Umbrella motion of fluoroborane

Let x measure the pyramidal distortion at B in fluoroborane (SMILES BF), as mass-weighted distance from planarity along a relaxed path, in units of 0.5 √u Å. In cm⁻¹, on the whole line,

H = −67.4 d²/dx² + V, V = 4505x² − 136x⁴ + 41x⁶.

V (with its sixth-order term set by hand, so that it rises far out) was fitted to CCSD(T)/def2-TZVPP energies for |x| ≤ 1.3 (rms error 5 cm⁻¹); the rounded numbers define H. Bound the lowest even and odd levels, E₀ and E₁, and their difference δ. All claims are about this model, not about experiment.

Bounds, including derived ones and any figure marked "at most", are rounded outwards (lower ones down, upper ones up). Widths, ratios and the percentage come from the printed numbers.

V has a single minimum, at x = 0, with harmonic quantum 1102. A tangent to V as a function of x² is an oscillator that lies under it:

V ≈ −0.331 + 4392.42x² + (0.12 + 41x²)(x² − 1.66)².

Dropping the last term gives E₀ ≥ 543.77, from −0.331 + √(67.4·4392.42). That falls short of the best upper bound below by 1.1% of the zero-point energy, 549.6. The tangent at x² = 1.66 gives E₁ ≥ 1631.98, from −0.331 + 3√(67.4·4392.42).

Bazley and Fox keep part of what was dropped: R² ≥ RPR for any projector P. For that take

V = −9.826 + 4398.07x² + (3.4 + 41x²)(x² − 1.7)².

Its oscillator has states |n⟩ at −9.826 + 544.454(2n + 1), and R = x² − 1.7 has ⟨n|R|n⟩ = 0.06190(2n + 1) − 1.7 and ⟨n + 2|R|n⟩ = 0.06190√((n + 1)(n + 2)). The rest of V is 3.4R² + 41(xR)². With P on the first N states of a given parity (in the last square, on x times those), only finitely many levels move. For N = 1, R|0⟩ = −1.638|0⟩ + 0.08754|2⟩ and xR|1⟩ = −0.3767|0⟩ − 0.4675|2⟩ + 0.07544|4⟩, so the even block is

[549.6, 6.7, −1.2; 6.7, 2721.4, −1.4; −1.2, −1.4, 4890.5],

with lowest eigenvalue at least 549.5; the first unmoved even level is 7068. The smaller of the two bounds E₀, and is already above the tangent bound. Upper ends in the table are Ritz values in the same N + 2 states.

N | E₀ | E₁ | δ | width/final δ | time
1 | [549.549, 549.641] | [1646.01, 1646.41] | [1096.36, 1096.87] | 0.00047 | 9 ms
2 | [549.640198, 549.640212] | [1646.403316, 1646.403356] | [1096.7631, 1096.7632] | 9.1×10⁻⁸ | 9 ms
3 | [549.64021098, 549.64021157] | [1646.4033525, 1646.4033560] | [1096.7631, 1096.7632] | 9.1×10⁻⁸ | 10 ms
4 | [549.640211557, 549.640211568] | [1646.40335588, 1646.40335599] | [1096.7631, 1096.7632] | 9.1×10⁻⁸ | 9 ms

The two brackets separate at N = 1. At N = 2 the lower bound on E₀ is off by at most 1.4×10⁻⁵ and the upper one by at most 4.5×10⁻⁷. The last row also gives E₂ in [2738.6873, 2738.6874] and E₃ in [3827.6232, 3827.6233]. So the fundamental of fluoroborane is 0.9952 times the harmonic one, and the next spacing, in [1092.28394, 1092.28405], is provably smaller than δ.

With the same V and other masses, and R chosen afresh for each:

change | kinetic coefficient | N | E₀ | δ | lower end/1096.7631
D for H throughout | 42.9 | 4 | [438.714, 438.715] | [875.75, 875.76] | 0.798
T for H throughout | 34.7 | 4 | [394.641, 394.642] | [787.90, 787.91] | 0.718

Gaps and ratios use the printed bounds unless stated. Intermediate decimals and uncertified values are each rounded from full precision. The final bounds are the row N = 4, and the worked block is the row N = 1.